Quenched free energy of a disordered helix–coil chain

In this Zimm–Bragg model each unit of an infinite polymer is coil or helix. A step adds a unit, with weight u if coil or v if helix, times x unless it is the first unit of a helix. Steps are independently of type A with u = 1, B with u = 2 or C with u = 6, equally likely, and x = 4 and v = 1 throughout. Bound γ = lim ⟨ln Z⟩/N = −βf per step.

Bounds are rounded outwards (lower ones down, upper ones up), as are the least and greatest ratios below. Gaps come from the printed numbers.

The state is the last unit, coil or helix. From the old state (row) to the new (column), the transfer matrices are A = [4 1; 4 4], B = [8 1; 8 4] and C = [24 1; 24 4].

By Jensen, averaging Z itself bounds γ from above: (1/3)A + (1/3)B + (1/3)C = [12 1; 12 4] has the characteristic polynomial λ² − 16λ + 36 and top eigenvalue 8 + 2√7 ≈ 13.2915, so γ ≤ 2.5872. Multiplying each type's matrix by some c > 0 only adds ⟨ln c⟩ to γ, but can improve this annealed bound (Morita). Annealing shifts the types' frequencies to 0.138, 0.236 and 0.626, and c = (8, 5, 2) counters that. It gives [40 5; 40 20], with eigenvalue 30 + 10√3 ≈ 47.3205, and subtracting (1/3) ln 8 + (1/3) ln 5 + (1/3) ln 2 leaves γ ≤ 2.3963. Such weights on runs of 2 and 3 steps give 2.395782 and 2.3957687. From below, ln Z is convex in the entries' logarithms, so each entry may be replaced by its geometric mean: [9.1577 1; 9.1577 4] has eigenvalue 10.5548, and γ ≥ 2.3565.

End the product of matrices with the column e = (2, 3), which doesn't change γ. A step M after the k steps W multiplies Z by a weighted mean of the ratios of WMe's components to We's, whatever came earlier. So the mean logarithms of the least and greatest ratio bound γ.
k = 0: Ae = (11, 20): 11/2 to 20/3; Be = (19, 28): 28/3 to 19/2; Ce = (51, 60): 20 to 51/2. So (1/3) ln(11/2) + (1/3) ln(28/3) + (1/3) ln 20 ≤ γ ≤ (1/3) ln(20/3) + (1/3) ln(19/2) + (1/3) ln(51/2), or 2.311 ≤ γ ≤ 2.463.
k = 1: AAe = (64, 124): 64/11 to 31/5; ABe = (104, 188): 47/5 to 104/11; ACe = (264, 444): 111/5 to 24; BAe = (108, 168): 108/19 to 6; BBe = (180, 264): 66/7 to 180/19; BCe = (468, 648): 162/7 to 468/19; CAe = (284, 344): 284/51 to 86/15; CBe = (484, 568): 142/15 to 484/51; CCe = (1284, 1464): 122/5 to 428/17. So 2.376 ≤ γ ≤ 2.413.
k = 2: AAAe = (380, 752): 95/16 to 188/31; AABe = (604, 1168): 292/31 to 151/16; AACe = (1500, 2832): 708/31 to 375/16; ABAe = (600, 1104): 75/13 to 276/47; ABBe = (984, 1776): 444/47 to 123/13; ABCe = (2520, 4464): 1116/47 to 315/13; ACAe = (1480, 2512): 185/33 to 628/111; ACBe = (2504, 4208): 9.477 to 313/33; ACCe = (6600, 10992): 916/37 to 25; BAAe = (636, 1008): 53/9 to 6; BABe = (1020, 1584): 66/7 to 85/9; BACe = (2556, 3888): 162/7 to 71/3; BBAe = (1032, 1536): 86/15 to 64/11; BBBe = (1704, 2496): 104/11 to 142/15; BBCe = (4392, 6336): 24 to 122/5; BCAe = (2616, 3648): 218/39 to 152/27; BCBe = (4440, 6144): 256/27 to 370/39; BCCe = (11736, 16128): 224/9 to 326/13; CAAe = (1660, 2032): 415/71 to 254/43; CABe = (2684, 3248): 406/43 to 671/71; CACe = (6780, 8112): 1014/43 to 1695/71; CBAe = (2760, 3264): 690/121 to 408/71; CBBe = (4584, 5376): 672/71 to 9.472; CBCe = (11880, 13824): 1728/71 to 270/11; CCAe = (7160, 8192): 5.576 to 5.596; CCBe = (12184, 13888): 9.486 to 9.490; CCCe = (32280, 36672): 1528/61 to 25.141. The unrounded ratios give 2.3909 ≤ γ ≤ 2.4001.

Gaps are relative to the plain annealed bound's excess over the last row's midpoint, 0.191.
k | sequences | γ ≥ | γ ≤ | gap | time
2 | 27 | 2.3909 | 2.4001 | 4.8% | <0.01 s
3 | 81 | 2.3945 | 2.3969 | 1.3% | <0.01 s
4 | 243 | 2.39546 | 2.39604 | 0.30% | <0.01 s
5 | 729 | 2.39569 | 2.39584 | 0.079% | <0.01 s
6 | 2,187 | 2.395748 | 2.395785 | 0.019% | 0.02 s
7 | 6,561 | 2.3957629 | 2.3957719 | 0.0047% | 0.05 s
8 | 19,683 | 2.3957664 | 2.3957687 | 0.0012% | 0.1 s
10 | 177,147 | 2.39576757 | 2.39576772 | 7.9×10⁻⁵% | 1 s

The periodic chain ABC = [1152 72; 2016 144] grows at 2.3848 per step, below γ. Long pure stretches, with eigenvalues 6, 6 + 2√3 and 14 + 2√31, give 2.4212, above γ.